Mean-field theory and entanglement in the XYZ model on a star with three arms

Each site has a spin ½ with Pauli matrices X, Y, Z, and a string is a product of these. Is the lowest energy of a product of single-site states also a lower bound on the lowest eigenvalue E₀?
  (a) H = 4X₁X₂ + 3X₁X₃ + 3X₁X₄ + 3Y₁Y₂ + 3Y₁Y₃ + 3Y₁Y₄ + 2Z₁Z₂ + 2Z₁Z₃ + 2Z₁Z₄
  (b) H = X₁X₂ + X₁X₃ + X₁X₄ + Y₁Y₂ + Y₁Y₃ + Y₁Y₄ + Z₁Z₂ + Z₁Z₃ + Z₁Z₄

Bounds are rounded outwards (lower ones down, upper ones up). Percentages come from the rounded numbers as printed.

(a) Such a product, with Bloch vectors (xᵢ, yᵢ, zᵢ), has the energy E = 4x₁x₂ + 3x₁x₃ + 3x₁x₄ + 3y₁y₂ + 3y₁y₃ + 3y₁y₄ + 2z₁z₂ + 2z₁z₃ + 2z₁z₄. Each vector has length at most 1, so with one Lagrange multiplier for each site,
  L = 10(x₁² + y₁² + z₁²) + 4(x₂² + y₂² + z₂²) + 3(x₃² + y₃² + z₃²) + 3(x₄² + y₄² + z₄²) ≤ 20,
and completing the squares gives
  2E + L = 4(x₁ + x₂)² + 3(x₁ + x₃)² + 3(x₁ + x₄)² + 3(y₁ + y₃)² + 3(y₁ + y₄)² + (z₁ + 2z₂)² + (1/3)(2z₁ + 3z₃)² + (1/3)(2z₁ + 3z₄)² + (19/3)z₁² + (1/4)(4y₁ + 3y₂)² + (7/4)y₂².
So every product of single-site states, and every mixture of them, has E ≥ −10.

Now allow entanglement, and start from the uniform mixture with X₁X₂ = X₁X₃ = X₁X₄ = −1. With c = cos θ and s = sin θ, U = exp(iθG/2) has U†PU = cP + i·sPG if P anticommutes with G. Apply U in turn for
  G = Y₁Z₂X₃, c₁ = 4/5, s₁ = 3/5
  G = Y₁X₃Z₄, c₂ = 15/17, s₂ = 8/17
  G = Y₁Z₃X₄, c₃ = 15/17, s₃ = 8/17
Only products of the fixed strings have nonzero means in the starting state, so ⟨X₁X₂⟩ = −c₂c₃ = −225/289, ⟨X₁X₃⟩ = −c₁c₂ = −12/17, ⟨X₁X₄⟩ = −c₁c₃ = −12/17, ⟨Y₁Y₂⟩ = −s₁ = −3/5, ⟨Y₁Y₃⟩ = −c₂s₃ = −120/289, ⟨Y₁Y₄⟩ = −s₂c₃ = −120/289, ⟨Z₁Z₂⟩ = −s₁c₂c₃ = −135/289, ⟨Z₁Z₃⟩ = −c₁s₃ = −32/85, ⟨Z₁Z₄⟩ = −c₁s₂ = −32/85. This gives ⟨H⟩ = 4·(−225/289) + 3·(−12/17) + 3·(−12/17) + 3·(−3/5) + 3·(−120/289) + 3·(−120/289) + 2·(−135/289) + 2·(−32/85) + 2·(−32/85) ≤ −14.0809. That is 41% deeper than the bound on products. So mean-field theory gives no lower bound, and every ground state is entangled.

On any set of mutually anticommuting strings P, Σ⟨P⟩² ≤ 1, because the operator Σ⟨P⟩P has the mean Σ⟨P⟩² and squares to that same number. These inequalities can be added with weights. The weighted sets
  6 × {X₁X₄, Y₁Y₂, Z₁Z₃}
  7 × {X₁X₂, Y₁Y₃, Z₁Z₄}
  1 × {X₁X₂, Y₁Y₄, Z₁Z₃}
  6 × {X₁X₃, Y₁Y₄, Z₁Z₂}
add up to 8⟨X₁X₂⟩² + 6⟨X₁X₃⟩² + 6⟨X₁X₄⟩² + 6⟨Y₁Y₂⟩² + 7⟨Y₁Y₃⟩² + 7⟨Y₁Y₄⟩² + 6⟨Z₁Z₂⟩² + 7⟨Z₁Z₃⟩² + 7⟨Z₁Z₄⟩² ≤ 20. By Cauchy–Schwarz, with each squared coupling divided by its coefficient in that sum,
  ⟨H⟩² ≤ 20·(16/8 + 9/6 + 9/6 + 9/6 + 9/7 + 9/7 + 4/6 + 4/7 + 4/7) = 4570/21,
so all states have ⟨H⟩ ≥ −14.7520.

Hence −14.7520 ≤ E₀ ≤ −14.0809, a gap of 4.8% of the trial energy's depth below the spectrum's mean (at 0). Numerically (uncertified) E₀ ≈ −14.6938, so the upper bound has 91% of the slack.

(b) Here E = x₁x₂ + x₁x₃ + x₁x₄ + y₁y₂ + y₁y₃ + y₁y₄ + z₁z₂ + z₁z₃ + z₁z₄. With
  L = 3(x₁² + y₁² + z₁²) + (x₂² + y₂² + z₂²) + (x₃² + y₃² + z₃²) + (x₄² + y₄² + z₄²) ≤ 6,
we have
  2E + L = (x₁ + x₂)² + (x₁ + x₃)² + (x₁ + x₄)² + (y₁ + y₂)² + (y₁ + y₃)² + (y₁ + y₄)² + (z₁ + z₂)² + (z₁ + z₃)² + (z₁ + z₄)².
So every product of single-site states has E ≥ −3.

Now allow entanglement, and start from the uniform mixture with X₁X₂ = X₁X₃ = X₁X₄ = −1. Apply U in turn for
  G = Y₁X₃Z₄, c₁ = 21/29, s₁ = 20/29
  G = Y₁Z₂X₃, c₂ = 4/5, s₂ = 3/5
  G = Z₁X₂Y₃, c₃ = 15/17, s₃ = −8/17
  G = Z₁X₂Y₄, c₄ = 40/41, s₄ = 9/41
Then ⟨X₁X₂⟩ = −c₁c₃c₄ − s₁c₃s₄ = −900/1189, ⟨X₁X₃⟩ = −c₁c₂c₄ − s₁c₂s₄ = −816/1189, ⟨X₁X₄⟩ = −c₂c₃ = −12/17, ⟨Y₁Y₂⟩ = −s₂ = −3/5, ⟨Y₁Y₃⟩ = c₁s₃c₄ + s₁s₃s₄ = −480/1189, ⟨Y₁Y₄⟩ = −s₁c₃c₄ + c₁c₃s₄ = −9165/20213, ⟨Z₁Z₂⟩ = −c₁s₂c₃c₄ − s₁s₂c₃s₄ = −540/1189, ⟨Z₁Z₃⟩ = c₂s₃ = −32/85, ⟨Z₁Z₄⟩ = −s₁c₂c₄ + c₁c₂s₄ = −2444/5945. This gives ⟨H⟩ = −900/1189 − 816/1189 − 12/17 − 3/5 − 480/1189 − 9165/20213 − 540/1189 − 32/85 − 2444/5945 ≤ −4.8479. That is 62% deeper than the bound on products, so the ground state is entangled.

The weighted sets
  1 × {X₁X₄, Y₁Y₂, Z₁Z₃}
  1 × {X₁X₂, Y₁Y₃, Z₁Z₄}
  1 × {X₁X₃, Y₁Y₄, Z₁Z₂}
add up to ⟨X₁X₂⟩² + ⟨X₁X₃⟩² + ⟨X₁X₄⟩² + ⟨Y₁Y₂⟩² + ⟨Y₁Y₃⟩² + ⟨Y₁Y₄⟩² + ⟨Z₁Z₂⟩² + ⟨Z₁Z₃⟩² + ⟨Z₁Z₄⟩² ≤ 3. By Cauchy–Schwarz,
  ⟨H⟩² ≤ 3·(1 + 1 + 1 + 1 + 1 + 1 + 1 + 1 + 1) = 27,
so all states have ⟨H⟩ ≥ −3√3 ≥ −5.1962.

Hence −5.1962 ≤ E₀ ≤ −4.8479, a gap of 7.2% of the trial energy's depth below the spectrum's mean (at 0). Numerically E₀ ≈ −5.0000, so the lower bound has 56% of the slack.